A donor in a parabolic dot and a tilted magnetic field

The dot has frequency 0.5 along an axis at sin²θ = 0.36 to z, and 1 across it, and B = 0.5 lies along z. In effective atomic units and without spin, H = ½(p + A)² + 0.365x² + ½y² + 0.26z² − 0.36xz − 1/r, with A = (−0.25y, 0.25x, 0). Enclose E, the lowest level with odd parity under inversion, in the 3D continuum.

Bounds, including intermediate ones, are rounded outwards (lower ones down, upper ones up). Gaps and percentages come from the printed numbers.

Expanded, H = H₀ − 1/r with H₀ = ½p² + 0.39625x² + 0.53125y² + 0.26z² − 0.36xz + 0.25L_z. Its normal modes have Ω⁶ − 2.5Ω⁴ + 1.63Ω² − 0.25 = 0, or Ω = 0.4718, 0.8497 and 1.247, with one quantum of 0.4718 for the odd parity. So its spectrum in the sector starts at E₀ ≈ 1.756.

By the diamagnetic inequality, 0.295(p + A)² − 1/r ≥ −0.5/0.59. The rest of H is at least 1.1219, so E ≥ 0.2744. Giving 0.16p² to the attraction puts its level n = 2 at −0.125/0.32. Then H₀ − 0.16p² has Ω⁶ − 1.74Ω⁴ + 0.744728Ω² − 0.0716285 = 0, or Ω = 0.36884, 0.67856 and 1.0694, with one quantum of 0.36884 for the odd parity, so it's at least 1.4272. Together, E ≥ 1.0365. From above, the trial function r e^(−λr) with nℓ, m = 2p, −1 has ⟨H⟩ = 0.5λ² − 0.5λ − 0.25 + 3.1725/λ², and λ = 1.7 gives E ≤ 1.4428.

To prove E ≥ ε, show that H − ε has no negative eigenvalue. For a share t of the kinetic energy, write H − ε = [t(p² + λ²)/2 − 1/r] + W. The bracket is diagonal in the Sturmians, which are Coulomb functions with the common exponent λ and ⟨1/r⟩ = 1. Its entries are tλn − 1, with n = radial nodes + ℓ + 1, so only the first few are negative. If W ≥ 0, then W ≥ WP(PWP)⁻¹PW for any projector P (Aronszajn), and with P on a few Sturmians that leaves a finite matrix.

Now P takes all Sturmians with n ≤ N. The upper bound is Rayleigh–Ritz's in the same shells, with its own λ, and both are checked in interval arithmetic.
N | functions | λ | t | lower | upper | gap/binding | seconds, given λ
2 | 3 | 1.9 | 0.241 | 1.080 | 1.29 | 0.32 | 0.02
3 | 6 | 2.6 | 0.1542 | 1.084 | 1.185 | 0.15 | 0.03
4 | 16 | 2 | 0.2224 | 1.0897 | 1.117 | 0.041 | 0.04
6 | 47 | 3 | 0.1216 | 1.09178 | 1.0952 | 0.0052 | 0.08
8 | 104 | 3 | 0.1215 | 1.092333 | 1.09260 | 4.0e-4 | 0.2
11 | 250 | 3 | 0.1214 | 1.092399 | 1.0924262 | 4.1e-5 | 1
14 | 511 | 4 | 0.07415 | 1.09242268 | 1.09242322 | 8.1e-7 | 5
With E₀ ≈ 1.756161282, the binding energy obeys 0.66373806 ≤ E₀ − E ≤ 0.66373861, and relative gaps use its lower end. The earlier lower bounds fall short of the best upper one by 123% (diamagnetic inequality) and 8.4% (shared kinetic energy). For a host like ZnO (mass 0.27, permittivity 8) the energy unit is 115 meV, so this level lies about 76.3 meV below E₀ at 134 T.

Keeping only the lowest angular momenta, at N = 11 and the same λ, with t searched afresh:
max ℓ | its weight in ψ at N = 14 (uncertified) | lower | upper
1 | 0.9594 | 1.0887 | 1.156
3 | 0.0391 | 1.09233 | 1.0966
5 | 0.0014 | 1.092333 | 1.09265
7 | 5.4e-5 | 1.092377 | 1.092437

The best Ritz function's moments (uncertified), with the first trial's in brackets, are ⟨1/r⟩ ≈ 0.716 (0.850), ⟨x²⟩ ≈ 1.11 (1.04), ⟨y²⟩ ≈ 0.523 (1.04), ⟨z²⟩ ≈ 1.34 (0.519), ⟨xz⟩ ≈ 0.775 (0) and ⟨L_z⟩ ≈ −0.482 (−1.00).

Varying B:
B | E₀ | binding at least | at most
0.175 | 1.751 | 0.64876 | 0.64878
0.35 | 1.753 | 0.65505 | 0.65507
0.5 | 1.756 | 0.66373 | 0.66374
0.7 | 1.764 | 0.67915 | 0.67920

The sector's lowest level of H + gz² is concave in g, and its slope is the mean ⟨z²⟩. So the chords between lower bounds at ±g and E ≤ 1.09242322 enclose that mean.
g | lower at g | lower at −g | mean ≥ | ≤
0.04 | 1.14190942 | 1.03393901 | 1.23 | 1.47
0.004 | 1.09773958 | 1.08701644 | 1.329 | 1.352
0.0004 | 1.09295835 | 1.09188609 | 1.3378 | 1.3429